Bounds along a uniform stretch of He₄⁶⁺ (regular tetrahedron)

Two electrons move in the continuum around fixed nuclei: He(1), He(2), He(3) and He(4) form a regular tetrahedron of edge R. In atomic units Ĥ = h₁ + h₂ + 1/r₁₂ + 24/R, with h = −∇²/2 − 2/r_He(1) − 2/r_He(2) − 2/r_He(3) − 2/r_He(4), and the last term of Ĥ is the Coulomb energy among the centres. A third electron is also added, with its own h and repulsions. The point group is Td, with He(1) at (0.35, 0.35, 0.35)R, He(2) at (−0.35, −0.35, 0.35)R, He(3) at (0.35, −0.35, −0.35)R and He(4) at (−0.35, 0.35, −0.35)R. Enclose the lowest singlet, triplet, doublet and quartet at R = 0.8, 1.25 and 2, and the two-electron levels between those sizes.

Bounds are rounded outwards (lower ones down, upper ones up), with a²L rounded down and the tangents' coefficients up. Gaps come from the printed numbers.

Certified lower bounds on the lowest few levels of h are:

R | 1a₁ | 1t₂ | 2t₂ | 2a₁
0.8 | −10.920 | −6.778 | −3.602 | −4.444
1.25 | −7.970 | −5.858 | −3.473 | −3.680
2 | −5.612 | −4.801 | −3.070 | −3.039

The electrons' repulsion is positive, so filling those levels gives a lower bound, called bare. Bazley's bound restores part of the repulsion, by the Cauchy–Schwarz inequality 1/r₁₂ ≥ (Q r₁₂ Q)⁻¹ on a set Q of orbital pairs. Correlated Gaussians give the upper bound. If that lies below Bazley's bound ρ on the next level of the same symmetry (or a later one, if several are treated together), their residual, weighted by the inverse kinetic energy, gives a third lower bound (Temple and Lehmann). The lowest singlet has no node and so is totally symmetric, while for other spins the lower bounds are taken over every symmetry and Gaussians are tried in the likeliest. The leading configurations' weights are uncertified. These first tables omit the Coulomb energy among the centres, and give in brackets the gap to the upper bound as a share of the trial function's mean electron repulsion W.

R | lowest singlet found | W | bare | Bazley | ρ | best enclosure
0.8 | ¹A₁ (1a₁)² 99% | 1.520 | −21.840 | −20.315 (4.6%) | −14.494 | [−20.2444102, −20.2443974] (0.00084%)
1.25 | ¹A₁ (1a₁)² 98% | 1.069 | −15.940 | −14.840 (3.6%) | −10.932 | [−14.8019168, −14.8018875] (0.0027%)
2 | ¹A₁ (1a₁)² 96% | 0.678 | −11.224 | −10.502 (3.2%) | −8.654 | [−10.4804007, −10.4803295] (0.011%)

R | lowest triplet found | W | bare | Bazley | ρ | best enclosure
0.8 | ³T₂ 1a₁ 1t₂ over 99% | 1.022 | −17.698 | −16.668 (1.5%) | −13.76 | [−16.6527323, −16.6526631] (0.0068%)
1.25 | ³T₂ 1a₁ 1t₂ over 99% | 0.779 | −13.828 | −13.042 (1.6%) | −10.769 | [−13.0296364, −13.0295916] (0.0058%)
2 | ³T₂ 1a₁ 1t₂ over 99% | 0.539 | −10.413 | −9.873 (2.3%) | −8.152 | [−9.8607352, −9.8606984] (0.0068%)

R | lowest doublet found | W | bare | Bazley | ρ | best enclosure
0.8 | ²T₂ | 3.629 | −28.618 | −24.896 (3.4%) | −22.458 | [−24.7955, −24.7710] (0.68%)
1.25 | ²T₂ | 2.702 | −21.798 | −18.997 (2.9%) | −17.117 | [−18.9417, −18.9181] (0.87%)
2 | ²T₂ | 1.780 | −16.025 | −14.133 (3.0%) | −13.202 | [−14.1198, −14.0800] (2.2%)

R | lowest quartet found | W | bare | Bazley | ρ | best enclosure
0.8 | ⁴T₁ | 2.913 | −24.476 | −21.489 (1.5%) | −18.884 | [−21.4603, −21.4455] (0.51%)
1.25 | ⁴T₁ | 2.256 | −19.686 | −17.382 (1.5%) | −15.261 | [−17.35764, −17.34838] (0.41%)
2 | ⁴T₁ | 1.564 | −15.214 | −13.633 (2.0%) | −11.921 | [−13.60819, −13.60155] (0.42%)

R | triplet − singlet with Bazley's bounds | with the best
0.8 | [3.5763974, 3.6623369] | [3.5916651, 3.5917471]
1.25 | [1.7598875, 1.8104084] | [1.7722511, 1.7723252]
2 | [0.6073295, 0.6413016] | [0.6195943, 0.6197023]

Scaling lengths by R turns R²Ĥ into a kinetic energy plus R times a fixed potential, so for the total energy R²E is concave. At each size a, adding the centres' unrounded energy gives totals L ≤ E ≤ U. Chords of a²L bound R²E from below, and the trial function, of kinetic energy T, gives the tangent a²T + a(U − T)R from above. U is raised by 0.0001, which covers the rounding of T for R ≥ a/2.

a | singlet [L, U] | T | a²L | tangent | halfway to the next size
0.8 | [9.7555, 9.7558] | 6.6533 | 6.2435 | 4.2582 + 2.4820R | E(1.025) ∈ [6.24, 6.45]
1.25 | [4.3980, 4.3983] | 4.0517 | 6.8718 | 6.3308 + 0.4333R | E(1.625) ∈ [2.45, 2.67]
2 | [1.5195, 1.5198] | 2.8440 | 6.0780 | 11.3760 − 2.6484R | —

a | triplet [L, U] | T | a²L | tangent | halfway to the next size
0.8 | [13.3472, 13.3475] | 8.0227 | 8.5422 | 5.1346 + 4.2599R | E(1.025) ∈ [8.65, 9.00]
1.25 | [6.1703, 6.1706] | 5.5057 | 9.6410 | 8.6027 + 0.8312R | E(1.625) ∈ [3.44, 3.77]
2 | [2.1392, 2.1395] | 3.9686 | 8.5568 | 15.8744 − 3.6582R | —